A correlation in the repulsive lattice gas on the diamond lattice

The infinite diamond lattice has sites A and B in each cell (x,y,z). The bonds are A–B, A–B(−1,0,0), A–B(0,−1,0), A–B(0,0,−1) and their translates, where a bare letter means cell 0. Each site holds n = 0 or 1 particles. The Boltzmann weight has a factor (2/5)^(nᵢnⱼ) for each bond. Bound ⟨nᵢnⱼ⟩ on sites A and B, averaged over the lattice's symmetries, in any periodic Gibbs state.

Bounds are rounded outwards (lower ones down, upper ones up), and the gaps between them come from the printed numbers.

Averaging over lattice symmetries keeps a state Gibbs. In a Gibbs state any finite set of free sites has Boltzmann probabilities given its boundary (the Dobrushin–Lanford–Ruelle equations), but the boundary's distribution is unknown. So any quantity's average lies between its least and greatest conditional mean, and terms that average to zero by symmetry may be added to it first. The tables give these conditional means, with one boundary state for each distinct row of means, and in each ⟨X⟩ is the wanted average.

Let site 0 = A be free, with the boundary 1 = B, 2 = B(−1,0,0), 3 = B(0,−1,0), 4 = B(0,0,−1). Take X = (n₀n₁ + n₀n₂ + n₀n₃ + n₀n₄)/4, Y = n₀ and V = (n₁ + n₂ + n₃ + n₄)/4. By symmetry ⟨Y⟩ = ⟨V⟩.
boundary | odds 0:1 | X | Y | V | X + (1/58)(Y − V)
0000 | 1:1 | 0 | 1/2 | 0 | 0.009
0001 | 5:2 | 1/14 | 2/7 | 1/4 | 0.072
0011 | 25:4 | 2/29 | 4/29 | 1/2 | 0.063
0111 | 125:8 | 6/133 | 8/133 | 3/4 | 0.033
1111 | 625:16 | 16/641 | 16/641 | 1 | 303/37178
X + (1/58)(Y − V) is least at 1111, so ⟨X⟩ ≥ 303/37178. X is greatest at 0001, so ⟨X⟩ ≤ 1/14.

Let sites 0 = B(−1,0,0) and 1 = A be free, with the boundary 2 = A(−1,0,0), 3 = A(−1,1,0), 4 = A(−1,0,1), 5 = B, 6 = B(0,−1,0), 7 = B(0,0,−1). Take X = n₀n₁, Y = (n₀n₂ + n₀n₃ + n₀n₄ + n₁n₅ + n₁n₆ + n₁n₇)/6, V = (n₀ + n₁)/2 and W = (n₂ + n₃ + n₄ + n₅ + n₆ + n₇)/6. By symmetry ⟨X⟩ = ⟨Y⟩ and ⟨V⟩ = ⟨W⟩.
boundary | odds 00:01:10:11 | X | Y | V | W | X + (4/13)(X − Y) − (1/5)(V − W) | X − (27/67)(X − Y) − (2/61)(V − W)
000000 | 5:5:5:2 | 2/17 | 0 | 7/17 | 0 | 0.071 | 0.05674
000001 | 25:10:25:4 | 1/16 | 7/192 | 43/128 | 1/6 | 0.037 | 0.046
000011 | 125:20:125:8 | 4/139 | 14/417 | 161/556 | 1/3 | 0.03605 | 0.032
000111 | 625:40:625:16 | 8/653 | 14/653 | 0.267 | 1/2 | 0.056 | 0.024
001001 | 125:50:50:8 | 8/233 | 58/699 | 58/233 | 1/3 | 0.0362 | 0.0567
001011 | 625:100:250:16 | 16/991 | 83/991 | 191/991 | 1/2 | 0.057 | 0.053
001111 | 3125:200:1250:32 | 32/4607 | 0.0716 | 0.1643 | 2/3 | 0.088 | 0.049
011011 | 3125:500:500:32 | 32/4157 | 0.0853 | 0.1280 | 2/3 | 0.092 | 0.0566
011111 | 15625:1000:2500:64 | 0.0033 | 0.0723 | 0.0945 | 5/6 | 0.130 | 0.055
111111 | 78125:5000:5000:128 | 0.001 | 0.058 | 0.058 | 1 | 0.172 | 0.055
X + (4/13)(X − Y) − (1/5)(V − W) is least at 000011, so ⟨X⟩ ≥ 0.0360. X − (27/67)(X − Y) − (2/61)(V − W) is greatest at 000000, so ⟨X⟩ ≤ 0.0568.

Using every such identity gives a linear program for the boundary states' probabilities. Each row below adds one set of free sites, which replaces any that it contains. Gaps are relative to |⟨nᵢnⱼ⟩|, which is 0.0483 at the last row's midpoint.
region added | unknowns | ⟨nᵢnⱼ⟩ ≥ | ⟨nᵢnⱼ⟩ ≤ | gap | time
each single site | 5 | 0.008 | 0.072 | 133% | 0.01 s
B(−1,0,0), A | 13 | 0.038 | 0.057 | 39% | 0.01 s
B(0,−1,0), A(1,−1,0), A | 84 | 0.0434 | 0.0514 | 17% | 0.05 s
B(0,0,−1), A(1,0,−1), A(0,1,−1), A | 208 | 0.0434 | 0.0503 | 14% | 0.2 s
B(0,0,−1), A(1,0,−1), B(0,−1,0), A(1,−1,0), A | 1,296 | 0.0467 | 0.0498 | 6.4% | 12 s
B(1,−1,−1), B(0,0,−1), A(1,0,−1), B(0,−1,0), A(1,−1,0), A | 638 | 0.0467 | 0.0498 | 6.4% | 3 s

In row 4, the range is [0.0065, 0.0730] from one region and its own symmetries alone, [0.0406, 0.0514] with identities between single sites and [0.0434, 0.0505] with those between pairs. The largest shifts, in total variation, that each neighbour alone can cause in a site's distribution sum to as much as 4×3/14 ≈ 0.857, so Dobrushin's criterion proves the Gibbs state unique. With the weight (2/5)^(nᵢnⱼ) changed to w^(nᵢnⱼ), row 4 gives [0.0105, 0.0175] at w = 1/6, [0.0198, 0.0279] at w = 1/4, [0.0892, 0.0923] at w = 3/5 and [0.1363, 0.1373] at w = 3/4.